Sharing the kinetic energy among the terms of the potential 2r + r⁶

In the continuum in three dimensions, H = −∇² + V(r) (ħ = 1, mass ½), with V(r) = 2r + r⁶. Bound the lowest level E for ℓ = 0, ℓ = 1 and ℓ = 3 by splitting H into two one-term problems. Errors, in brackets, are relative to the kinetic energy.

Bounds are rounded outwards (lower ones down, upper ones up), and the scaled levels ε are rounded down. Errors come from the printed numbers.

Give each term a share x of T = −∇². The lowest level of a sum is at least the sum of the lowest levels, which by scaling are 2^(2/3) x^(1/3) ε for 2r and x^(3/4) ε for r⁶. Each ε is the level for coefficients of unit size. It depends on λ, where the centrifugal term is (λ² − ¼)/r². Validated node counts bound ε from below. The best shares make ⟨T⟩ equal in the pieces' own ground states. Next, λ²/r² can have its own shares y, so that a piece's kinetic part is proportional to x(−d²/dr² − 1/(4r²)) + yλ²/r², and its own λ is λ√(y/x). The best y make the pieces agree on ⟨1/r²⟩ too. Moments are uncertified, as is a piece's slack, which is its energy in the true state minus its lowest level. Errors are measured from the middle of the true level's interval.

For ℓ = 0, λ = 0.5, and the true level has 5.8880 < E < 5.8881, ⟨T⟩ ≈ 3.47 and ⟨1/r²⟩ ≈ 4.16. With ε = 2.3381 and 4.33859, equal shares give 2.946 + 2.580, or E ≥ 5.52 (11%), and ⟨T⟩ ≈ 1.96 and 3.87. Shares 0.214 and 0.786 give 2.2200 + 3.6217, or E ≥ 5.841 (1.4%), with ⟨T⟩ ≈ 3.46 and 3.46, and ⟨1/r²⟩ ≈ 4.99 and 3.93. With both kinds of share:
term | x | y | own λ | ε | level | ⟨1/r²⟩ | share of slack
2r | 0.18 | 0.303 | 0.64872 | 2.50263 | 2.24306 | 4.18 | 85%
r⁶ | 0.82 | 0.697 | 0.46098 | 4.19498 | 3.61485 | 4.17 | 15%
This sums to E ≥ 5.857 (0.89%), so y removes 34% of the error. The radial function exp(−½(r/b)²) has ⟨H⟩ ≈ 1.5/b² + 2.25676b + 13.125b⁶. At b = 0.646 that is 3.594 + 1.458 + 0.954, so E ≤ 6.01 (3.5%). The radial function exp(−½(r/b)^2.5) has ⟨H⟩ ≈ 2.11387/b² + 1.9463b + 4.0483b⁶. At b = 0.779 that is 3.4834 + 1.5162 + 0.9047, so E ≤ 5.905 (0.49%).

For ℓ = 1, λ = 1.5, and the true level has 10.3762 < E < 10.3763, ⟨T⟩ ≈ 6.60 and ⟨1/r²⟩ ≈ 1.61. With ε = 3.36125 and 8.46549, equal shares give 4.235 + 5.034, or E ≥ 9.26 (17%), and ⟨T⟩ ≈ 2.82 and 7.55. Shares 0.14 and 0.86 give 2.7705 + 7.5601, or E ≥ 10.330 (0.70%), with ⟨T⟩ ≈ 6.60 and 6.59, and ⟨1/r²⟩ ≈ 1.85 and 1.57. With both kinds of share:
term | x | y | own λ | ε | level | ⟨1/r²⟩
2r | 0.092 | 0.183 | 2.1155 | 3.91909 | 2.80846 | 1.61
r⁶ | 0.908 | 0.817 | 1.4229 | 8.11837 | 7.55150 | 1.61
This sums to E ≥ 10.359 (0.26%), so y removes 63% of the error. The radial function r exp(−½(r/b)^2.6) has ⟨H⟩ ≈ 4.03501/b² + 2.41706b + 8.32792b⁶. At b = 0.781 that is 6.6152 + 1.8877 + 1.8899, so E ≤ 10.393 (0.25%).

For ℓ = 3, λ = 3.5, and the true level has 21.25086 < E < 21.25087, ⟨T⟩ ≈ 14.5 and ⟨1/r²⟩ ≈ 0.861. With ε = 5.05092 and 18.9027, equal shares give 6.36 + 11.24, or E ≥ 17.6 (25%), and ⟨T⟩ ≈ 4.24 and 16.9. Shares 0.0794 and 0.9206 give 3.4461 + 17.7655, or E ≥ 21.211 (0.27%), with ⟨T⟩ ≈ 14.5 and 14.5, and ⟨1/r²⟩ ≈ 0.945 and 0.854. With both kinds of share:
term | x | y | own λ | ε | level | ⟨1/r²⟩
2r | 0.042 | 0.0946 | 5.2528 | 6.32392 | 3.48944 | 0.861
r⁶ | 0.958 | 0.9054 | 3.4026 | 18.3351 | 17.75446 | 0.861
This sums to E ≥ 21.2439 (0.048%), so y removes 83% of the error. The radial function r³ exp(−½(r/b)^2.7) has ⟨H⟩ ≈ 8.68689/b² + 3.01547b + 20.6113b⁶. At b = 0.774 that is 14.5005 + 2.3340 + 4.4315, so E ≤ 21.266 (0.10%).